Quantum bond vibrations in a C₁₂H₈ skeleton with two five-membered rings and one seven-membered ring

In a Su–Schrieffer–Heeger model without Coulomb terms, 12 π electrons in all, each of spin ½, move on 12 carbon atoms, bonded along 1–2–3–4–5–6–7–1, 3–12–11–10–4, 5–8–9–10. The one-electron matrix h has −t on each of the 14 bonds, and each t is the coordinate of its own untruncated oscillator, with the potential (t − 1)²/κ and the quantum ω. In units of an unstrained bond's hopping, κ = 0.5 and ω = 0.1. Enclose the ground energy E, counted from the free oscillators' zero-point energy.

Bounds are rounded outwards (lower ones down, upper ones up), and both terms of a bond's energy are rounded so as to lower it. The tables' gaps come from the printed numbers.

At t = 1, det(x + h) = (x − 1)(x⁵ + x⁴ − 4x³ − 3x² + 3x + 1)(x⁶ − 9x⁴ − x³ + 20x² + 2x − 5). The occupied Hückel levels are −2.481, −1.708, −1.683, −1.000, −0.831, −0.480, which give −16.366. A Lewis structure that doubles 1–7, 2–3, 4–10, 5–6, 8–9, 11–12, at t = 1.5, gives E ≤ −6·2.5 = −15.

At any geometry the electrons' energy is at least −tr|X|, with X = h − μ, and tr|X| ≤ tr(A + XA⁻¹X)/2 for every matrix A > 0. That is quadratic in the t's, so H lies above a set of softened harmonic oscillators. For μ = 0 and a diagonal A, each atom adds −A/2. A bond gains −ct², with c the mean of 1/A on its two atoms, and its ground energy is −c/(1 − κc) + (ω/2)(√(1 − κc) − 1).
A = 2, as in McClelland's bound, gives E ≥ −12·1 − 14(0.6667 + 0.0067) = −21.4276. Better, take A = 1.9 on the eight atoms with two bonds and 2.3 on the four atoms with three bonds:
five bonds of type 2–2: c = 10/19, 1 − κc = 14/19, energy −0.7143 − 0.0071
six bonds of type 2–3: c = 210/437, 1 − κc = 332/437, energy −0.6326 − 0.0065
three bonds of type 3–3: c = 10/23, 1 − κc = 18/23, energy −0.5556 − 0.0058
So E ≥ −(8·1.9 + 4·2.3)/2 − 5·0.7214 − 6·0.6391 − 3·0.5614 = −21.3258.

From above, relaxing the bonds to t = 1 + κp, with p the bond order, moves the levels to −3.17, −2.24, −2.19, −1.24, −1.14, −0.67, at an elastic cost of 2.468. From the unrounded levels, that determinant gives E ≤ −18.824, and mixing in states with one phonon and one electron–hole pair gives E ≤ −18.864 (30 ms). The unrounded levels' HOMO–LUMO gap goes from 0.765 to 1.065. The tables give upper minus lower bound relative to the upper bound's gain over Hückel, here 2.498. The choice A = |X|, with μ at the Fermi level, makes the inequality exact at one geometry. At the relaxed one its diagonal is 1.72, 1.68, 1.98, 1.89, 1.98, 1.68, 1.72, 1.66, 1.67, 1.97, 1.67, 1.66. The first two rows are worked above, and each later bound is a separate certificate with a full matrix A.
A | E ≥ | gap
a number | −21.4276 | 103%
by number of bonds | −21.3258 | 99%
|X| with every t ≈ 1.29 | −19.037 | 6.9%
|X| at the relaxed geometry | −18.986 | 4.9%
optimized (40 ms) | −18.983 | 4.8%

At the relaxed geometry the comparison potential touches the true one and is convex, so for classical nuclei that geometry is the global minimum (to 10⁻⁶ in energy). The optimized A leaves frequencies of 0.68, 0.70, 0.71, 0.72, 0.74, 0.74, 0.78, 0.78, 0.80, 0.82, 0.84, 0.86, 0.86, 0.88 times ω. Against the determinant it loses 0.159, 1.7% of that in the potential's minimum and 98.3% in zero-point energy, while the phonon admixture gains 0.040. Uncertified:
bonds | Hückel p | relaxed t | mean t in the lower bound
1–2, 6–7 | 0.66 | 1.32 | 1.32
1–7 | 0.64 | 1.32 | 1.32
2–3, 5–6 | 0.60 | 1.31 | 1.30
3–4, 4–5 | 0.47 | 1.23 | 1.23
3–12, 5–8 | 0.51 | 1.24 | 1.24
4–10 | 0.58 | 1.30 | 1.30
8–9, 11–12 | 0.75 | 1.39 | 1.38
9–10, 10–11 | 0.50 | 1.24 | 1.24

one change | range of relaxed t | E ≥, relaxed A | E ≥, optimized A | E ≤ | gap
ω = 0.03 | as above | −18.873 | −18.873 | −18.837 | 1.5%
ω = 0.3 | as above | −19.307 | −19.283 | −18.930 | 14%
ω = 0.5 | as above | −19.628 | −19.569 | −18.986 | 22%
ω = 1 | as above | −20.430 | −20.233 | −19.095 | 42%
κ = 0.1 | 1.05 to 1.08 | −16.893 | −16.893 | −16.866 | 5.4%
κ = 0.2 | 1.09 to 1.15 | −17.418 | −17.417 | −17.365 | 5.2%
κ = 0.3 | 1.14 to 1.23 | −17.941 | −17.940 | −17.865 | 5.0%
κ = 1.2 | 1.52 to 1.97 | −22.634 | −22.621 | −22.369 | 4.2%
κ = 1.5 | 1.62 to 2.25 | unstable | −24.188 | −23.883 | 4.1%